Two-sided bounds for a Dirac particle in a half-screened charge

In the continuum in three dimensions (ħ = c = 1, unit mass), the radial Dirac equations are G′ + κG/r = (1 + E − V)F and F′ − κF/r = (1 − E + V)G, with V = −0.4(1 + e^(−0.2r))/r. The less singular solution is taken at r = 0. Bound the lowest level above −1 for κ = −1 (1s1/2), κ = −2 (2p3/2) and κ = 1 (2p1/2). Errors are relative to the binding energy 1 − E.

Bounds are rounded outwards (lower ones down, upper ones up). Errors come from the printed numbers.

Eliminating F shows that Q = ∫[(G′ + κG/r)²/(1 + E − V) + (1 − E + V)G²] dr vanishes on an eigenfunction. Its denominator is positive for E > −1, as V ≤ 0. Completing the square with any guess y(r) for −F/G gives Q ≥ ∫(1 + y²)(L − E)G² dr, where L = V + (1 − y² + y′ − 2κy/r)/(1 + y²). So E ≥ inf L. Since Q falls as E rises, any G with Q < 0 at a trial energy under 1 puts a level below it (Talman's minimax). Averages are taken in G². From a simple start, and with coefficients from convex optimization, each step adds the term that does best and can be rounded and proved in interval arithmetic, with near ties going to the shorter formula. A few of the others, picked by rank, are compared with it, using unrounded and uncertified optima. The tables give L at a few radii, the lower bound's error, and the time to round and prove it. Errors are measured from the middle of a validated node count's interval.

Take κ = −1 (1s1/2). As V ≥ −0.8/r, E ≥ √(1 − 0.8²) ≥ 0.600 (21%).
1. With y = 0.5, L = V + (0.75 + 1/r)/1.25 ≥ 0.6, tightest at r = ∞.
2. Adding 1/(5 + r) removes 96% of the error. That gain would be 99% as large with e^(−0.2r) and 23% with r/√(0.04 + r²). With y = 0.4467 + 0.29/(5 + r), y′ + 2y/r = 0.8934/r + 0.29(10 + r)/(r(5 + r)²) and L ≥ 0.6672, tightest at r ≈ 0.75 and 230.
3. Adding e^(−0.5r) removes 99% of the error. That gain would be 96% as large with r e^(−0.2r) and 37% with r/(1 + r²). With y = 0.442 + 0.3874/(5 + r) − 0.019405e^(−0.5r), y′ + 2y/r = 0.884/r + 0.3874(10 + r)/(r(5 + r)²) + 0.0097025(r − 4)e^(−0.5r)/r and L ≥ 0.670181, tightest at r ≈ 0.39 and 2.2.
A node count gives 0.67021391 < E < 0.67021392.
step | L(0.1) | L(0.51) | L(1.2) | L(2.3) | L(4) | error | time
1 | 0.679 | 0.676 | 0.671 | 0.664 | 0.655 | 21% | 10 ms
2 | 0.6998 | 0.6680 | 0.6681 | 0.6713 | 0.6738 | 0.91% | 0.2 s
3 | 0.670526 | 0.670187 | 0.670208 | 0.670183 | 0.670342 | 0.010% | 0.3 s
G = r e^(−1.1r) has ⟨V⟩ = −583/720 ≈ −0.80972 and ⟨1.1²/(1.7 − V)⟩ ≈ 0.50957, whose sum is below −0.3, so E ≤ 0.7 (9.0%). G = r^0.6 e^(−0.784r) has ⟨V⟩ ≈ −0.975211239 and ⟨(0.4/r + 0.784)²/(1.670218 − V)⟩ ≈ 0.645429205, whose sum is below −0.329782, so E ≤ 0.670218 (0.0012%). The Schrödinger equation gives about 0.7470, rest mass included, which these bounds exclude even without the node count.

Take κ = −2 (2p3/2). As V ≥ −0.8/r, E ≥ √(1 − (0.8/2)²) ≥ 0.9165 (128%).
1. With y = 0.21, L = V + (0.9559 + 0.84/r)/1.0441 ≥ 0.9155, tightest at r = ∞.
2. Adding 1/(10 + r) removes 99.8% of the error. That gain would be 99% as large with e^(−0.1r). With y = 0.12 + 0.918/(10 + r), y′ + 4y/r = 0.48/r + 0.918(40 + 3r)/(r(10 + r)²) and L ≥ 0.963343, tightest at r ≈ 3.6 and 12.
3. Adding r e^(−r) removes 71% of the error. That gain would be 99% as large with r/(400 + r²). With y = 0.119 + 0.9321/(10 + r) − 0.00325r e^(−r), y′ + 4y/r = 0.476/r + 0.9321(40 + 3r)/(r(10 + r)²) + 0.00325(r − 5)e^(−r) and L ≥ 0.963406, tightest at r ≈ 4.3 and 9.3.
A node count gives 0.9634322 < E < 0.9634323.
step | L(2) | L(3.7) | L(6.6) | L(11) | L(20) | error | time
1 | 0.9837 | 0.9733 | 0.9606 | 0.9483 | 0.9354 | 131% | 20 ms
2 | 0.963834 | 0.963345 | 0.963419 | 0.963353 | 0.963734 | 0.24% | 0.1 s
3 | 0.963418 | 0.963407 | 0.963412 | 0.963416 | 0.963924 | 0.072% | 0.2 s
G = r² e^(−0.36r) has ⟨V⟩ ≈ −0.0990092 and ⟨0.36²/(1.96389 − V)⟩ ≈ 0.0628975, whose sum is below −0.03611, so E ≤ 0.96389 (1.3%). G = r^1.71 e^(−0.31r) has ⟨V⟩ ≈ −0.10038621 and ⟨(0.29/r + 0.31)²/(1.963466 − V)⟩ ≈ 0.06385140, whose sum is below −0.036534, so E ≤ 0.963466 (0.092%).

Take κ = 1 (2p1/2).
1. With y = 0.16 − 1.08/(0.5 + r), y′ − 2y/r = −0.32/r + 4.32(1 + 3r)/(r(1 + 2r)²) and L ≥ 0.9334, tightest at r ≈ 3.1.
2. Adding e^(−0.5r) removes 83% of the error. That gain would be 90% as large with r/(0.25 + r²). With y = 0.144 − 0.95/(0.5 + r) − 0.24e^(−0.5r), y′ − 2y/r = −0.288/r + 3.8(1 + 3r)/(r(1 + 2r)²) + 0.12(4 + r)e^(−0.5r)/r and L ≥ 0.946, tightest at r ≈ 1.7 and 6.1.
3. Adding e^(−5r) removes 86% of the error. That gain would be 95% as large with r/(0.25 + r²). With y = 0.1626 − 1.132/(0.5 + r) − 0.1204e^(−0.5r) + 0.223e^(−5r), y′ − 2y/r = −0.3252/r + 4.528(1 + 3r)/(r(1 + 2r)²) + 0.0602(4 + r)e^(−0.5r)/r − 0.223(2/r + 5)e^(−5r) and L ≥ 0.94825, tightest at r ≈ 0.34, 2.1 and 6.3.
A node count gives 0.948629 < E < 0.948630.
step | L(0.6) | L(2.2) | L(4.5) | L(7.9) | L(10) | error | time
1 | 1.1036 | 0.9385 | 0.9366 | 0.9443 | 0.9464 | 30% | 90 ms
2 | 0.9909 | 0.9470 | 0.9468 | 0.9467 | 0.9483 | 5.1% | 0.2 s
3 | 0.95160 | 0.94828 | 0.94846 | 0.94837 | 0.94865 | 0.74% | 0.5 s
G = r² e^(−0.47r) has ⟨V⟩ ≈ −0.137453 and ⟨(3/r − 0.47)²/(1.9549 − V)⟩ ≈ 0.092326, whose sum is below −0.0451, so E ≤ 0.9549 (12%). G = r^1.09 e^(−0.301r) has ⟨V⟩ ≈ −0.1695632 and ⟨(2.09/r − 0.301)²/(1.949 − V)⟩ ≈ 0.1185586, whose sum is below −0.051, so E ≤ 0.949 (0.72%).

Without the node counts, the best bounds above put E(−2) − E(−1) between 0.293188 and 0.293285, and E(1) − E(−2) between −0.01522 and −0.01440, which fixes the sign of this spin–orbit splitting.